Stark shift of pyrazole-4-carbaldehyde at 1 kV/cm

Treat pyrazole-4-carbaldehyde (SMILES O=Cc1cn[nH]c1), with the dihedral C–C–C–O near 0°, as a rigid rotor with principal axes a, b and c, ignoring nuclear spin and any torsion or inversion (whose tunnelling can average away a component of a real dipole). Its calculated dipole (B3LYP/def2-SVPD) is 3.34 D along the a axis and 3.66 D along the b axis. With no angular momentum about the field, a state is a function of the field's direction n = (x, y, z) in the frame (a, b, c). In GHz, with its rounded rotational constants, a coupling of 0.5034 per D·kV/cm and L = −i n×∇ on the unit sphere,

H = 8.31 L_x² + 1.98 L_y² + 1.6 L_z² − 1.68x − 1.84y.

Bound its lowest eigenvalue E, and how well 1 kV/cm orients the dipole. All claims are about this model, not about experiment.

Bounds, including derived ones and any figure marked "at least", are rounded outwards (lower ones down, upper ones up), and the field term's minimum is rounded down. Gaps and percentages come from the printed bounds.

The field term alone gives E ≥ −2.49159. To use the kinetic energy, take Barta's bound E ≥ min Hψ/ψ with ψ = exp(k·n). The linear part of this local energy is (3.58k_x − 1.68)x + (9.91k_y − 1.84)y, when k_z = 0, and the rest is −8.31(n×k)_x² − 1.98(n×k)_y² − 1.6(n×k)_z². Cancelling the linear part, with k ≈ (0.469, 0.186, 0), proves E ≥ −0.723. The better choice k = (0.37, 0.17, 0) has

Hψ/ψ ≈ −0.3554x − 0.1553y − 0.0462x² + 0.2013xy − 0.219y² − 0.5112z².

Add 0.512(x² + y² + z² − 1), which is zero, and complete the squares:

0.4658(x + 0.2161y − 0.3815)² + 0.2712(y − 0.1447)² + 0.000779z² − 0.5855.

Done in exact fractions, this gives E ≥ −0.586.

From above, k = (0.44, 0.18, 0) has |⟨n⟩| = coth 2|k| − 1/(2|k|) = 0.299338, with |k| = 0.475395, and energy (0.299338/0.475395)(1.79·0.44² + 4.955·0.18² − 1.68·0.44 − 1.84·0.18). Hence E ≤ −0.3546.

For a convergent ladder, keep the spherical harmonics up to J, and within the rest replace the field term by its minimum, about −2.49159. That lowers H and leaves only shell J + 1 coupled; higher shells lie above 1.6(J + 2)(J + 3) − 2.49159. At J = 0 the coupled levels solve E = −1.68²/[3(1.088 − E)] − 1.84²/[3(7.418 − E)], the rest of shell 1 lies at 7.798, and the bound is the least of all these.

J | lower | Ritz (upper) | gap/|E| | time
0 | −0.68 | 0 | 191% | 10 ms
1 | −0.3579 | −0.3494 | 2.4% | 7 ms
2 | −0.356354 | −0.356326 | 0.0079% | 6 ms
3 | −0.35635150 | −0.35635146 | 1.1×10⁻⁵% | 8 ms

So the exponentials miss E by 64% from below and 0.49% from above, and the ladder passes them at J = 1 and J = 2. Second-order perturbation theory, −(1.68²/3.58 + 1.84²/9.91)/3 = −0.3767, is too low by at least 0.020. Harmonic libration about the field, with quanta 2.824 and 5.203, gives half their sum less 2.49159, or 1.5219, too high by at least 1.8. Taken alone, the dipole along a gives [−0.25013, −0.25012] and the dipole along b gives [−0.11306, −0.11305]; their sum is too low by at least 0.0068.

E is concave in the field, and its slope against the relative field is −√(1.68² + 1.84²)⟨cos⟩, for the angle between dipole and field. At 0.99 and 1.01 kV/cm it is at least −0.349611 and −0.363148, against at most −0.356351 midway. So (−0.349611 + 0.356351)/0.01 ≤ √(1.68² + 1.84²)⟨cos⟩ ≤ (−0.356351 + 0.363148)/0.01, and for pyrazole-4-carbaldehyde ⟨cos⟩ lies in [0.2705, 0.2728]. The last Ritz state has ⟨n⟩ = (0.277, 0.115, 0), uncertified, for a dipole along (0.674, 0.738, 0). The next eigenvalue of this H, 3.58 above E without a field, lies in [3.663594, 3.663597] by the last row's matrices, which is 4.01994 to 4.01995 above it.

Gaps and ratios use the printed bounds unless stated. Intermediate decimals and uncertified values are each rounded from full precision, but the libration estimate uses the printed ones. The comparisons with E use the table's best bounds, which are tighter than the worked exponentials'.